Relaxation rate of a kinetically constrained three-state chain

In equilibrium the sites of an infinite chain independently hold 0, 1 or 2, with probabilities 1/3, 1/3 and 1/3. Site i is redrawn at rate 1 in the surroundings 0·0, 0·1, 0·2, 1·1, 1·2, 2·0, 2·1, 2·2 (the dot is site i), and is frozen otherwise. Bound the generator's gap Δ.

All bounds are rounded outwards (lower ones down, upper ones up). The percentage width comes from the printed bounds, as does the percentage after “at least”, which is rounded down.

Minus the generator is H = Σhᵢ, where hᵢ = g(1 − average over site i), and the rate g depends on the context, which is written with a dot for that site. A site with 1 on its right is always mobile, so that string can spread to free any site, and only constants are invariant.

On 2 free sites (in parentheses) between fixed ones, the slowest blocks of H are
0(00,01,02,10,11,12,20,21,22)0 (and 3 more with this spectrum): [[4,−1,−1,−1,0,0,−1,0,0], [−1,4,−1,0,−1,0,0,−1,0], [−1,−1,4,0,0,−1,0,0,−1], [−1,0,0,2,0,0,−1,0,0], [0,−1,0,0,2,0,0,−1,0], [0,0,−1,0,0,2,0,0,−1], [−1,0,0,−1,0,0,4,−1,−1], [0,−1,0,0,−1,0,−1,4,−1], [0,0,−1,0,0,−1,−1,−1,4]]/3, characteristic polynomial x(x − 1)²(x − 2)²(3x² − 6x + 2)², eigenvalues 0, (3 − √3)/3 (×2), 1 (×2), (3 + √3)/3 (×2), 2 (×2)
1(00,01,02,11,12,20,21,22)0: [[2,−1,−1,0,0,0,0,0], [−1,4,−1,−1,0,0,−1,0], [−1,−1,4,0,−1,0,0,−1], [0,−1,0,2,0,0,−1,0], [0,0,−1,0,2,0,0,−1], [0,0,0,0,0,2,−1,−1], [0,−1,0,−1,0,−1,4,−1], [0,0,−1,0,−1,−1,−1,4]]/3, characteristic polynomial x(3x − 2)(3x − 4)(x − 2)(3x² − 6x + 2)², eigenvalues 0, (3 − √3)/3 (×2), 2/3, 4/3, (3 + √3)/3 (×2), …

A short certificate, checked exactly, is M = 0.5{h₁,h₂} + 0.5{h₂,h₃} + {h₁,h₃} + ΣᵢΣ_P aᵢ(P) Pᵢ ≥ 0, where h = ΣP, with one projector P for each context:
context | a₁, a₂, a₃ | 1 − Σa
0·0 | −0.11, 0.54, 0.31 | 0.26
0·1 | 0.3, 0.15, 0.29 | 0.26
0·2 | 0.2, 0.22, 0.32 | 0.26
1·1 | 0.31, 0.54, −0.11 | 0.26
1·2 | 0.42, 0.48, −0.16 | 0.26
2·0 | −0.16, 0.48, 0.42 | 0.26
2·1 | 0.33, 0.22, 0.19 | 0.26
2·2 | 0.28, 0.18, 0.28 | 0.26
The anticommutators have total weight 1 at each distance up to 2, as in H², and farther terms commute and have products ≥ 0. So the translates of M add up to at most H² − 0.26H, and Δ ≥ 0.26.

Upper bounds. A test function Σₓe^(ikx)uₓ gives Δ ≤ f/S, its Dirichlet form over its variance, per site. Below, [w] is 1 where the string w occurs and 0 elsewhere. For u = [10] at k = π, f sums probability × rate × |change|² over one direction of each move that contributes: 0(1→0)0 1/27 × 1/3 × 1; 0(2→1)0 1/27 × 1/3 × 1; 1(1→0)1 1/27 × 1/3 × 1; 1(1→0)2 1/27 × 1/3 × 1; 1(2→0)1 1/27 × 1/3 × 1; 1(2→0)2 1/27 × 1/3 × 1; 2(1→0)0 1/27 × 1/3 × 1; 2(2→1)0 1/27 × 1/3 × 1. S is the Fourier sum of the covariances at all distances. The best few distinct bounds from each length of string, with k the best multiple of π/2 or π/3 for each u:
u | mean | covariance at distance 0, 1, … | k | S | f | Δ ≤
[0] | 1/3 | 2/9 | 0 | 2/9 | 16/81 | 8/9
[00] | 1/9 | 8/81, 2/81 | 0 | 4/27 | 14/81 | 7/6
[10] | 1/9 | 8/81, −1/81 | π | 10/81 | 8/81 | 4/5
[100] | 1/27 | 26/729, −1/729, −1/729 | π | 26/729 | 28/729 | 14/13
[120] | 1/27 | 26/729, −1/729, −1/729 | π | 26/729 | 34/729 | 17/13
Optimizing u on 1, 2, 3, 4, 5 sites (2, 6, 18, 54, 162 parameters, 0.2 s) gives Δ ≤ 8/9, 0.718, 0.557, 0.53745, 0.53730 at k = 0, π, π, π, π.

Lower bounds. Let εₘ be the least nonzero level of m consecutive terms with the worst fixed boundary. Terms more than 1 apart commute, so their products are ≥ 0, and ‖h‖ ≤ 1. Squaring the block and adding its translates, as Knabe did, then gives Δ ≥ (mεₘ − 1)/(m − 1). Gosset and Mozgunov's weights j(m + 1 − j) on the terms give (35/32)(ε₅ − 1/7) at m = 5. More flexibly, a semidefinite program makes Σᵢⱼhᵢhⱼ/(m − |i − j|) − γΣhᵢ/m + Y⊗1 − 1⊗Y ≥ 0 on the block, where Y acts on the excited states of m − 1 terms, within each class of strings that they connect. Over all translates Y cancels and only distant products are missing, so H² ≥ γH and Δ ≥ γ.
m | largest matrix | εₘ ≥ | that boundary | Knabe | Gosset–Mozgunov | unknowns in Y | γ | seconds
2 | 9 | 0.4226 | 0…0 | none | none | 24 | 0.138 | 0.07
3 | 27 | 0.2218 | 1…0 | none | none | 316 | 0.459 | 0.2
4 | 81 | 0.2682 | 1…0 | 0.0242 | 0.0811 | 3159 | 0.53660 | 11
5 | 243 | 0.2779 | 1…0 | 0.0973 | 0.147 | – | not run | 0.3

What mattered at m = 3. Each version of that inequality is limited by a worst block state (uncertified), whose products at distance 0, 1, … add up to about the best γ, in units of its energy. With Y = 0 it has 25, 50, 25% of its energy on successive terms, whereas Y forces equal shares.
version | % of its energy in the leading contexts | products by distance | γ
Y = 0 | 0·0: 25, 1·1: 25, 1·2: 21, 2·0: 21, the rest: 8 | 1.000, −1.167, ≈0 | none
no products beyond distance 1 | 0·0: 19, 1·1: 19, 1·2: 17, 2·0: 17, the rest: 28 | 1.000, −0.741 | 0.258
full | 1·2: 18, 2·0: 18, 0·0: 16, 1·1: 16, the rest: 32 | 1.000, −0.652, 0.111 | 0.459

So 0.53660 ≤ Δ ≤ 0.53730, a width of 0.13% of the upper bound. The level ε₅ ≤ 0.2780, with 11, 26, 26, 26, 11% of its energy on successive terms, lies at least 48% below Δ: the ends put it inside the bulk gap.